Boundary terms in a cluster bound for the extended Hubbard model on a chain with triangles, 7-rings and four sites per cell at n = 11/8

Spin-½ electrons move on an infinite one-dimensional lattice with sites A, B, C and D in each cell. Each cell's bonds, with the far end's cell offset in brackets, are of five types:
  α: A–B
  β: A–D
  γ: C–D, C–D(1)
  δ: B–B(1)
  ζ: C–C(1)
Coordination numbers are 2 for A, 3 for B and D, and 4 for C.

  H = Σ_bonds [−t T_ij + V n_i n_j] + Σ_sites U d_i,

with T_ij = Σ_σ (c†_iσ c_jσ + h.c.), n_i = n_i↑ + n_i↓ and d_i = n_i↑ n_i↓. Here t = 1, V = 1 and U = 4. There are n = 11/8 electrons per site, or 11/2 per cell, and e is the ground-state energy per site.

Take the clusters I = C0 A1 C1 D1 and II = A0 B0 D0 B1, with sites numbered 1 to 4 in that order. Sites are named by position, so B1 is site B of cell 1. Which equalities between the means of equivalent operators raise their lower bound on e most, starting from equal weights?

Bounds are rounded outwards (lower ones down, upper ones up). Gaps and percentages come from the printed numbers.

Averaging a ground state over the lattice's symmetries keeps its energy and gives equivalent terms equal means. So if a cluster operator h has the same total coefficient, for each type of term, as one cell of H − μ Σ n_i, then 4e − 5.5μ = ⟨h⟩, which is at least the lowest level λ of h over all sectors of particle number and Sᶻ. Each bound has its own best μ, and a cluster's means refer to a mixture of the lowest states of h with the right density. Cluster I has the bonds β 24, γ 14 34, ζ 13. Cluster II has the bonds α 12, β 13, δ 24. Equal weights on all their symmetric copies give
  h on I = −(1/3) T_24 − (T_13 + T_14 + T_34) + (4/3)(d_2 + d_4) + 2(d_1 + d_3) + (1/3) n_2 n_4 + (n_1 n_3 + n_1 n_4 + n_3 n_4) − μ[(1/3)(n_2 + n_4) + 0.5(n_1 + n_3)],
  h on II = −(T_12 + T_24) − (2/3) T_13 + (8/3)(d_1 + d_3) + 2(d_2 + d_4) + (n_1 n_2 + n_2 n_4) + (2/3) n_1 n_3 − μ[(2/3)(n_1 + n_3) + 0.5(n_2 + n_4)],
and, adding the two λ, e ≥ 2.0550 at μ ≈ 6.94. The largest sector has 36 states. Some of the means that should agree are (uncertified)
  d_2 in I 0.963, d_1 in II 0.528;
  d_4 in I 0.034, d_3 in II 0.970;
  T_24 in I 0.477, T_13 in II 0.244;
  n_2 n_4 in I 0.743, n_1 n_3 in II 2.943;
  n_2 in I 1.962, n_1 in II 1.500;
  n_4 in I 0.394, n_3 in II 1.970;
  d_2 in II 0.129, d_4 in II 0.761;
  n_2 in II 0.776, n_4 in II 1.754.

Upper bounds come from trial states. Uncorrelated sites, filled at random so as to minimize just the on-site terms, have energy 555/128. A Hartree–Fock state in a tripled cell (local spins up to 0.28, a net spin of 0.03 per site, densities that differ by up to 0.15 on equivalent sites) gives e ≤ 3.2262. Matrix-product states of bond dimension 16, 40 and 100 give e ≤ 3.2092, 3.1674 and 3.1520. A gap is the distance from a lower bound to 3.1520, relative to the energy 555/128 − 3.1520 ≈ 1.1839 gained over the uncorrelated sites.

If operators F and G are equivalent in the lattice, a multiple of F − G may be added to h, and the best one forces ⟨F⟩ = ⟨G⟩. Below, operators are averaged over the permutations generated by (1 3) in I. We write S_i for the spin at i, X_ij = Σ_σ (c†_iσ c_jσ + h.c.) n_i,−σ and Y_ij = Σ_σ (c†_iσ c_jσ + h.c.)(n_i,−σ − n_j,−σ)². For the five types of operator whose means disagree most, among simple ones on up to three orbitals, imposing just the most violated relation gives
  n_1 n_3 in II − n_2 n_4 in I, with mean 2.200: e ≥ 2.3431;
  n_3 in II − n_4 in I, with mean 1.576: e ≥ 2.6641;
  n_1 d_3 in II − n_2 d_4 in I, with mean 1.382: e ≥ 2.4014;
  n_4 in II − n_2 in II, with mean 0.978: e ≥ 2.1883;
  d_3 in II − d_4 in I, with mean 0.936: e ≥ 2.5169.
Each step below makes such trials and keeps the best, reoptimizing all coefficients. An arrow is a translation, and ~ another symmetry.
step | F | G | their sites | ⟨F⟩, ⟨G⟩ before | both after | lower bound | its rise as a share of the starting gap
1 | n_3 in II | n_4 in I | D0 → D1 | 1.970, 0.394 | 1.411 | 2.6641 | 56%
2 | n_4 in II | n_2 in II | B1 → B0 | 1.716, 0.717 | 1.247 | 2.8085 | 13%
3 | n_2 in I | n_1 in II | A1 → A0 | 1.968, 1.546 | 1.672 | 2.8525 | 4.0%
4 | n_4 d_2 in II | n_2 d_4 in II | B1 B0 ~ B0 B1 | 0.405, 0.321 | 0.346 | 2.8570 | 0.4%
5 | n_3 d_1 in II | n_4 d_2 in I | D0 A0 → D1 A1 | 0.975, 0.918 | 0.969 | 2.8610 | 0.4%
6 | n_2 d_4 in I | n_1 d_3 in II | A1 D1 → A0 D0 | 0.863, 0.788 | 0.857 | 2.8635 | 0.2%
7 | S_2·S_4 in I | S_1·S_3 in II | A1 D1 → A0 D0 | −0.007, −0.014 | −0.013 | 2.8639 | 0.04%
8 | n_1 n_3 in II | n_2 n_4 in I | A0 D0 → A1 D1 | 2.552, 2.548 | 2.553 | 2.8641 | 0.02%
9 | Y_13 in II | Y_24 in I | A0 D0 → A1 D1 | 0.049, 0.040 | 0.046 | 2.8646 | 0.05%
10 | X_24 in I | X_13 in II | A1 D1 → A0 D0 | 0.668, 0.647 | 0.660 | 2.8648 | 0.02%

Steps 4, 5, 6, 7, 9 and 10 bring in operators that h did not contain. Rounded to three decimals, the final certificate, at μ = 8.895, adds to h
  1.403(n_3 in II − n_4 in I) + 1.366(n_4 in II − n_2 in II) + 2.789(n_2 in I − n_1 in II) + 0.435(n_4 d_2 in II − n_2 d_4 in II) + 0.104(n_3 d_1 in II − n_4 d_2 in I) + 1.263(n_2 d_4 in I − n_1 d_3 in II) − 0.527(S_2·S_4 in I − S_1·S_3 in II) + 1.6(n_1 n_3 in II − n_2 n_4 in I) + 0.459(Y_13 in II − Y_24 in I) + 0.072(X_24 in I − X_13 in II).
With 0, 1, 2, … electrons the lowest levels are about 0.00, −6.43, −11.65, −13.20, −14.664, −14.663, −14.665, −13.51, −10.96 on I; 0.00, −9.13, −15.97, −19.86, −22.56, −22.800, −22.799, −22.04, −20.20 on II. The proved minima give e ≥ [−14.6648 − 22.7999 + 8.895 × 5.5]/4 ≥ 2.8644. A separate certificate, not shown, has less rounded coefficients, and its own minima over all particle numbers give 2.8648.

Optimizing the weights of H's terms imposes 8 relations and gives 2.8642. Whole families, with P_ij = c†_i↑ c†_i↓ c_j↓ c_j↑ + h.c., add to that:
family | more relations | lower bound | share of that gap closed
+ n_i d_j | 3 | 2.8650 | 0.3%
+ d_i d_j | 1 | 2.8649 | 0.2%
+ X_ij | 3 | 2.8649 | 0.2%
+ Y_ij | 1 | 2.8648 | 0.2%
+ P_ij | 1 | 2.8648 | 0.2%
+ S_i·S_j | 1 | 2.8644 | 0.1%
+ the families on up to two orbitals together | 10 | 2.8654 | 0.4%
The single families' largest mismatches at the optimized weights are n_1 d_3 in II 0.853 against n_2 d_4 in I 0.851; d_1 d_3 in II 0.291 against d_2 d_4 in I 0.289; X_42 in I 0.685 against X_31 in II 0.673; Y_13 in II 0.052 against Y_24 in I 0.032; P_13 in II 0.007 against P_24 in I 0.002; S_2·S_4 in I −0.010 against S_1·S_3 in II −0.014.
The last row took 0.2 s from a warm start, and the ten chosen relations reach 99.9% of its gain over their starting point.

The gap 0.2866 of the best bound splits among the terms of H by the difference of their uncertified means:
term | coefficient per site | mean in the bound | in the best trial state | part of the gap
d_i on A | 1 | 0.7019 | 0.7095 | 0.0076
d_i on B | 1 | 0.3993 | 0.3831 | −0.0162
d_i on C | 1 | 0.1560 | 0.2419 | 0.0859
d_i on D | 1 | 0.5493 | 0.3850 | −0.1643
T_ij on α bonds | −0.25 | 0.7871 | 0.6800 | 0.0268
n_i n_j on α bonds | 0.25 | 2.1650 | 2.1764 | 0.0029
T_ij on β bonds | −0.25 | 0.6949 | 0.7352 | −0.0101
n_i n_j on β bonds | 0.25 | 2.5119 | 2.1914 | −0.0801
T_ij on γ bonds | −0.5 | 0.4622 | 0.7503 | −0.1441
n_i n_j on γ bonds | 0.5 | 1.3819 | 1.4337 | 0.0259
T_ij on δ bonds | −0.25 | 1.3128 | 0.8466 | 0.1166
n_i n_j on δ bonds | 0.25 | 1.5355 | 1.6644 | 0.0322
T_ij on ζ bonds | −0.25 | 1.6201 | 0.6221 | 0.2495
n_i n_j on ζ bonds | 0.25 | 0.5988 | 1.2144 | 0.1539
These approximate parts add up to 0.2865.

Result: 2.8654 ≤ e ≤ 3.1520, a gap of 24%. The lower bound comes from adding the families on up to two orbitals together, by a separate certificate that is not shown. The best mean-field energy found, 3.2262, is too high by 0.0742 to 0.3608.